Lehmann's and Ritz's bounds from two functions for a particle on the 4-sphere

(a) A particle on the unit 4-sphere has H = −∇² + V with V = (1/4) cos θ − cos²θ (ħ²/2m = 1), where θ is the angle from a pole. E₀ < E₁ < … are its levels among functions of θ alone. Enclose E₀ and E₁ with 2 × 2 matrices.
(b) As in (a), with V = 2 cos θ − cos²θ.

Bounds, including those on roots, are rounded outwards (lower ones down, upper ones up). Percentage gaps come from the rounded numbers as printed.

(a) Here ∇²ψ = ψ″ + 3ψ′ cot θ, with weight sin³θ. With c = cos θ ∈ [−1, 1], V = c/4 − c².

Without V, level n is n(n + 3). Since
  V + 5/4 = −c² + c/4 + 5/4 = (c + 1)(5/4 − c) ≥ 0
min–max gives E₂ ≥ 10 − 5/4 = 35/4.

Put K = H − 35/4, and take χ₁ = 1 and χ₂ = c. Then Kχ₁ = −c² + c/4 − 35/4 and Kχ₂ = −c³ + c²/4 − 19c/4. Averaging over the normalized measure, ⟨cⁿ⁺²⟩/⟨cⁿ⟩ = (n + 1)/(n + 5) and odd moments vanish, so ⟨c²⟩ = 1/5, ⟨c⁴⟩ = 3/35 and ⟨c⁶⟩ = 1/21. Then
  A₁₁ = (χ₁, Kχ₁) = ⟨−c² + c/4 − 35/4⟩ = −1/5 − 35/4 = −179/20
  A₁₂ = (χ₁, Kχ₂) = ⟨−c³ + c²/4 − 19c/4⟩ = 1/20
  A₂₂ = (χ₂, Kχ₂) = ⟨−c⁴ + c³/4 − 19c²/4⟩ = −3/35 − 19/20 = −29/28
  B₁₁ = (Kχ₁, Kχ₁) = ⟨c⁴ − c³/2 + 281c²/16 − 35c/8 + 1225/16⟩ = 3/35 + 281/80 + 1225/16 = 4489/56
  B₁₂ = (Kχ₁, Kχ₂) = ⟨c⁵ − c⁴/2 + 217c³/16 − 27c²/8 + 665c/16⟩ = −3/70 − 27/40 = −201/280
  B₂₂ = (Kχ₂, Kχ₂) = ⟨c⁶ − c⁵/2 + 153c⁴/16 − 19c³/8 + 361c²/16⟩ = 1/21 + 459/560 + 361/80 = 4519/840
and the overlaps are S = [[1, 0], [0, 1/5]]. A is negative definite, with determinant 6487/700.

Write E = 35/4 − s. Ritz's det(A + sS) = 0 is 140s² − 1978s + 6487 = 0, with roots of at least 8.9533 and 5.1752. Lehmann's det(B + sA) = 0 is 272454s² − 3854360s + 12663469 = 0, with roots of at most 8.9586 and 5.1883. The latter is Ritz's method for 1/K on the vectors Kχ, and gives lower bounds on E₀ and E₁, since K has no third negative level.

So −0.2086 ≤ E₀ ≤ −0.2033 and 3.5617 ≤ E₁ ≤ 3.5748, gaps of 0.14% and 0.35% of the numerical spacing. The uncertified numerical values are −0.20816 and 3.56862.

(b) With c = cos θ ∈ [−1, 1], V = 2c − c².

Without V, level n is n(n + 3). Since
  V + 3 = −c² + 2c + 3 = (c + 1)(3 − c) ≥ 0
min–max gives E₂ ≥ 10 − 3 = 7.

Put K = H − 7, and take χ₁ = 1 and χ₂ = c. Then Kχ₁ = −c² + 2c − 7 and Kχ₂ = −c³ + 2c² − 3c. Averaging over the normalized measure, ⟨cⁿ⁺²⟩/⟨cⁿ⟩ = (n + 1)/(n + 5) and odd moments vanish, so ⟨c²⟩ = 1/5, ⟨c⁴⟩ = 3/35 and ⟨c⁶⟩ = 1/21. Then
  A₁₁ = (χ₁, Kχ₁) = ⟨−c² + 2c − 7⟩ = −1/5 − 7 = −36/5
  A₁₂ = (χ₁, Kχ₂) = ⟨−c³ + 2c² − 3c⟩ = 2/5
  A₂₂ = (χ₂, Kχ₂) = ⟨−c⁴ + 2c³ − 3c²⟩ = −3/35 − 3/5 = −24/35
  B₁₁ = (Kχ₁, Kχ₁) = ⟨c⁴ − 4c³ + 18c² − 28c + 49⟩ = 3/35 + 18/5 + 49 = 1844/35
  B₁₂ = (Kχ₁, Kχ₂) = ⟨c⁵ − 4c⁴ + 14c³ − 20c² + 21c⟩ = −12/35 − 4 = −152/35
  B₂₂ = (Kχ₂, Kχ₂) = ⟨c⁶ − 4c⁵ + 10c⁴ − 12c³ + 9c²⟩ = 1/21 + 6/7 + 9/5 = 284/105
and the overlaps are S = [[1, 0], [0, 1/5]]. A is negative definite, with determinant 836/175.

Write E = 7 − s. Ritz's det(A + sS) = 0 is 35s² − 372s + 836 = 0, with roots of at least 7.4013 and 3.2272. Lehmann's det(B + sA) = 0 is 4389s² − 47892s + 113596 = 0, with roots of at most 7.427 and 3.4849.

So −0.4270 ≤ E₀ ≤ −0.4013 and 3.5151 ≤ E₁ ≤ 3.7728, gaps of 0.63% and 6.4% of the numerical spacing. The uncertified numerical values are −0.41983 and 3.63056.